C–H stretches of methylglyoxal with 3 quanta

In methylglyoxal (SMILES CC(=O)C=O), with the dihedral O–C–C–O near 180°, take 3 C–H bonds that share their C atom, namely those of the CH₃ group, and no other motion. With Δrᵢ a bond's extension and Morse parameters a = (1.91, 1.92, 1.92) Å⁻¹, let xᵢ = aᵢΔrᵢ ∈ ℝ, pᵢ = −i∂/∂xᵢ and yᵢ = 1 − exp(−xᵢ). Masses, angles and B3LYP/def2-SVP force constants, rounded, give in cm⁻¹

H = 66.1p₁² + 66.8(p₂² + p₃²) − 3.58(p₁p₂ + p₁p₃) − 2.87p₂p₃ + 37700y₁² + 36100(y₂² + y₃²) + 100(y₁y₂ + y₁y₃) + 360y₂y₃.

With eigenvalues E₀ ≤ E₁ ≤ … counted by multiplicity, enclose the cluster E₁₀ to E₁₉, in which the bonds share 3 quanta. All claims are about this model, not about experiment.

Bounds, including derived ones and the highest Ritz value, are rounded outwards (lower ones down, upper ones up), and the fraction paid for each cross term is rounded up. Percentages come from the printed numbers.

Uncoupled, the Morse levels are 3157.195(v + ½) − 66.1(v + ½)² for bond 1 and 3105.788(v + ½) − 66.8(v + ½)² for bonds 2, 3. In products of those states the cluster's diagonal energies are 13313.6 for |300⟩; 13525.8 for |210⟩, |201⟩; 13471.9 for |120⟩, |102⟩; 13606.1 for |111⟩; 13151.8 for |030⟩, |003⟩; 13420.3 for |021⟩, |012⟩. Moving one quantum gives elements such as ⟨300|H|210⟩ = −60.6, ⟨210|H|201⟩ = −24.0, ⟨210|H|120⟩ = −70.0, ⟨210|H|111⟩ = −51.3 and ⟨120|H|111⟩ = −32.7; for harmonic bonds 1 and 2 with a single quantum it would be −1.79·23.56 + 50/23.56 = −40.1, where 23.56 is the geometric mean of √(37700/66.1) and √(36100/66.8). The eigenvalues of this block are the usual local-mode estimate, and are not bounds.

To count levels, pay for each cross term out of its two squares (2|ab| ≤ a² + b²). That leaves (0.946, 0.951, 0.951) of the pᵢ² terms and (0.996, 0.993, 0.993) of the yᵢ² terms, so H is at least a sum of Morse oscillators with levels 3064.620(v + ½) − 62.5306(v + ½)² for bond 1 and 3018.121(v + ½) − 63.5268(v + ½)² for bonds 2, 3. It gives E₁₀ ≥ 12795, which is 331 too low. But it has just 20 states with at most 3 quanta, and the lowest of the others, |004⟩, proves E₂₀ ≥ 15304.9.

That is 1643 above the highest Ritz value in those 20 products, 13662.40, so Temple's inequality, with that Ritz vector's variance, gives E₁₉ ≥ 13654.48. For the other levels it would divide by spacings inside the cluster. Lehmann's method needs only the outer gap: if (H − λ)(H − 15304.9) is negative on a j-dimensional space, then E_(20−j) > λ. The table gives the distance between Lehmann's and Ritz's bounds before rounding (but with their floating-point margins), for three levels and for the widest in the cluster, which is also given relative to the cluster's spread of 534.

quanta in the basis | functions | E₀ | E₁₀ | E₁₉ | widest | widest/spread | time
≤ 3 | 20 | 0.0036 | 8.5 | 7.9 | 13 | 2.4% | 60 ms
≤ 5 | 56 | 4.2×10⁻⁵ | 1.4 | 1.1 | 1.8 | 0.34% | 90 ms
≤ 7 | 120 | 1.5×10⁻⁶ | 0.025 | 0.021 | 0.029 | 0.0054% | 200 ms
≤ 9 | 220 | 8.2×10⁻⁷ | 0.00097 | 0.00058 | 0.0010 | 0.00019% | 800 ms

The best enclosures are 4633.83235 ≤ E₀ ≤ 4633.83236 and the following. The last column is the Ritz state's weight on products with all quanta in one bond, uncertified.

level | enclosure | block's eigenvalue | which is | weight
E₁₀ | [13126.1410, 13126.1421] | 13129.09 | too high | 0.90
E₁₁ | [13131.7403, 13131.7414] | 13134.55 | too high | 0.94
E₁₂ | [13268.1171, 13268.1182] | 13271.48 | too high | 0.76
E₁₃ | [13343.8421, 13343.8431] | 13347.30 | too high | 0.16
E₁₄ | [13424.8335, 13424.8345] | 13427.69 | too high | 0.05
E₁₅ | [13440.8655, 13440.8664] | 13443.96 | too high | 0.11
E₁₆ | [13479.2888, 13479.2895] | 13481.30 | too high | 0.0008
E₁₇ | [13563.8155, 13563.8163] | 13565.83 | too high | 0.05
E₁₈ | [13594.1692, 13594.1699] | 13595.97 | too high | 0.003
E₁₉ | [13660.0935, 13660.0941] | 13662.11 | too high | 0.01

The same calculation encloses the lower clusters. The lowest 3 levels of a cluster span [131.69, 131.70] with 1 quantum, [110.28, 110.29] with 2 and [141.97, 141.98] with 3.

Gaps and ratios use the printed bounds unless stated. Intermediate decimals and uncertified values are each rounded from full precision.